Lehmann's bounds on two ¹E₂g levels of H₈⁶⁺ (regular octagon, R = 1.25 bohr)

Two electrons move in the continuum around fixed nuclei: H(1), H(2), H(3), H(4), H(5), H(6), H(7) and H(8) go round a regular octagon of side R, where R = 1.25. In atomic units Ĥ = h₁ + h₂ + 1/r₁₂, with h = −∇²/2 − 1/r_H(1) − 1/r_H(2) − 1/r_H(3) − 1/r_H(4) − 1/r_H(5) − 1/r_H(6) − 1/r_H(7) − 1/r_H(8). Energies omit the nuclear repulsion, 8·1/1.25 + 8·1/2.31 + 8·1/3.018 + 4·1/3.266 ≈ 13.739. The point group is D8h, with H(1) at (1.63, 0, 0) and the others placed by symmetry. In the sector ¹E₂g (transforming like x² − y²), the levels are E₀ ≤ E₁ ≤ …, with each multiplet counted once. Enclose the lowest few together.

Energy bounds are rounded outwards (lower ones and ρ down, upper ones up), and certified gaps are rounded up. The height above E₀ and its percentage come from the printed bounds.

The states of h below −1.56 are counted by the eigenvalues above 1 of its Birman–Schwinger kernel. Expanding that in 1120 Sturmians, with a bound on the rest, shows that eigenvalue number 25 is at most 0.982, so there are only 24: 4×a₁g + 3×e₁u + 2×e₂g + 3×a₂u + e₁g + e₃u + e₂u + b₁g. Gaussian orbitals |i⟩ approximate those, and e₁g + a₁g + e₃u + e₁u + b₁g more allow for correlation. Bounds on their residuals prove h ≥ Σ eᵢ|i⟩⟨i| − 1.56(1 − P), where P projects on all 32. These are the main ones used below, with their radius about the centre of charge and their e:

orbital | √⟨r²⟩ | e
1a₁g | 1.52 | −4.369
1e₁u | 1.74 | −3.895
1e₂g | 1.96 | −3.178
2a₁g | 2.0 | −2.752
1e₃u | 2.3 | −2.343
2e₁u | 2.9 | −2.117
2e₂g | 3.5 | −1.724
3e₁u | 2.9 | −1.721

Without repulsion a configuration has its bare energy, the sum of its e. A state with an electron outside P is only known to lie above −4.369 − 1.56 = −5.929, a ceiling on every bound from these orbitals. Bazley's projection restores part of the repulsion: by Cauchy–Schwarz, 1/r₁₂ is at least the operator that is (Q r₁₂ Q)⁻¹ on a set Q of configurations and 0 elsewhere, so that replacement lowers every level.

Alone in Q, a configuration is lifted by 1/⟨r₁₂⟩, which is less than its true ⟨1/r₁₂⟩, while the others stay at their bare energies. The lowest few are:

sector | configuration | bare | ⟨r₁₂⟩ | bare + 1/⟨r₁₂⟩ | ⟨1/r₁₂⟩
¹E₂g | (1e₁u)² | −3.895 − 3.895 = −7.790 | 2.270 | −7.35 | 0.581
¹E₂g | 1a₁g 1e₂g | −4.369 − 3.178 = −7.547 | 2.237 | −7.10 | 0.633
¹E₂g | 1e₁u 1e₃u | −3.895 − 2.343 = −6.238 | 2.634 | −5.86 | 0.532
¹E₂g | 1a₁g 2e₂g | −4.369 − 1.724 = −6.093 | 3.576 | −5.81 | 0.357
¹E₂g | 1e₁u 2e₁u | −3.895 − 2.117 = −6.012 | 3.096 | −5.69 | 0.442
¹E₂g | 1e₂g 2a₁g | −3.178 − 2.752 = −5.930 | 2.534 | −5.54 | 0.527
¹E₂g | 1e₁u 3e₁u | −3.895 − 1.721 = −5.616 | 3.166 | −5.30 | 0.385

That projection supplies a ρ ≤ Eₙ. Take the lowest n Ritz functions ψ of K correlated Gaussians, with upper bounds λ and residuals r = (Ĥ − λ)ψ. If their matrix of (Ĥ − x)(Ĥ − ρ) has k negative eigenvalues, then at least k levels lie between x and ρ, so Eₙ₋ₖ > x. That is Lehmann's bound. Even with half its kinetic energy, h is certified to stay above −5.3. So with T the electrons' kinetic energy and any s > 0, Ĥ + c ≥ (T + s)/2 for c = 10.6 + s/2. Dividing the product by Ĥ + c gives a weighted bound, in which (ρ + c)μ takes the place of ‖r‖² when x is near λ, for a certified μ ≥ 2⟨r|(T + s)⁻¹|r⟩. For comparison, "one by one" estimates the gap from applying that to single functions from the top down, each taking as its ρ the better of the result for the level above and Bazley's bound on it.

¹E₂g has 5·2 (a₁g⊗e₂g) + 4·5/2 (e₁u⊗e₁u) + 4·2 (e₁u⊗e₃u) + 2·2 (e₂g⊗b₁g) + 3·1 (a₂u⊗e₂u) + 2·3/2 (e₁g⊗e₁g) + 2·3/2 (e₃u⊗e₃u) = 41 configurations. With Q made from the lowest orbitals:

orbitals | size of Q | E₀ ≥ | E₁ ≥ | E₂ ≥
3 | 1 | −7.547 | −7.350 | −6.238
5 | 2 | −7.376 | −6.976 | −6.238
9 | 4 | −7.368 | −6.975 | −6.238
14 | 10 | −7.361 | −6.944 | −6.093
24 | 24 | −7.360 | −6.928 | ceiling
27 | 28 | −7.360 | −6.926 | ceiling
32 | 41 | −7.357 | −6.918 | ceiling

Take n = 2, ρ = −5.929, s = 2 and c = 11.6. In brackets is each Ritz value's gap to its weighted lower bound, with both rounded outwards:

K | λ₀ | λ₁ | seconds
4 | −7.276 (0.515) | −6.782 (0.785) | 0.4
8 | −7.330 (0.159) | −6.838 (0.330) | 1.1
16 | −7.344 (0.043) | −6.859 (0.088) | 3.3
32 | −7.3482 (0.0101) | −6.864 (0.024) | 10
64 | −7.3491 (0.0019) | −6.8659 (0.0037) | 53
128 | −7.34928 (0.00029) | −6.86613 (0.00059) | 170

At K = 128, the certified gaps compare with the estimates from the matrix's diagonal alone:

level | ‖r‖²/(ρ − λ) | unweighted gap | μ(ρ + c)/(ρ − λ) | weighted gap | one by one
E₀ | 0.0899/1.42028 ≈ 0.063 | 0.064 | 6.99×10⁻⁵·5.671/1.42028 ≈ 0.00028 | 0.00029 | 0.00069
E₁ | 0.0893/0.93713 ≈ 0.095 | 0.096 | 9.65×10⁻⁵·5.671/0.93713 ≈ 0.00058 | 0.00059 | 0.00058

level | leading configurations (uncertified) | best enclosure | height above E₀
E₀ | (1e₁u)² 77%, 1a₁g 1e₂g 22% | [−7.34957, −7.34928] | —
E₁ | 1a₁g 1e₂g 73%, (1e₁u)² 21% | [−6.86672, −6.86613] | [0.48256, 0.48344] (±0.091%)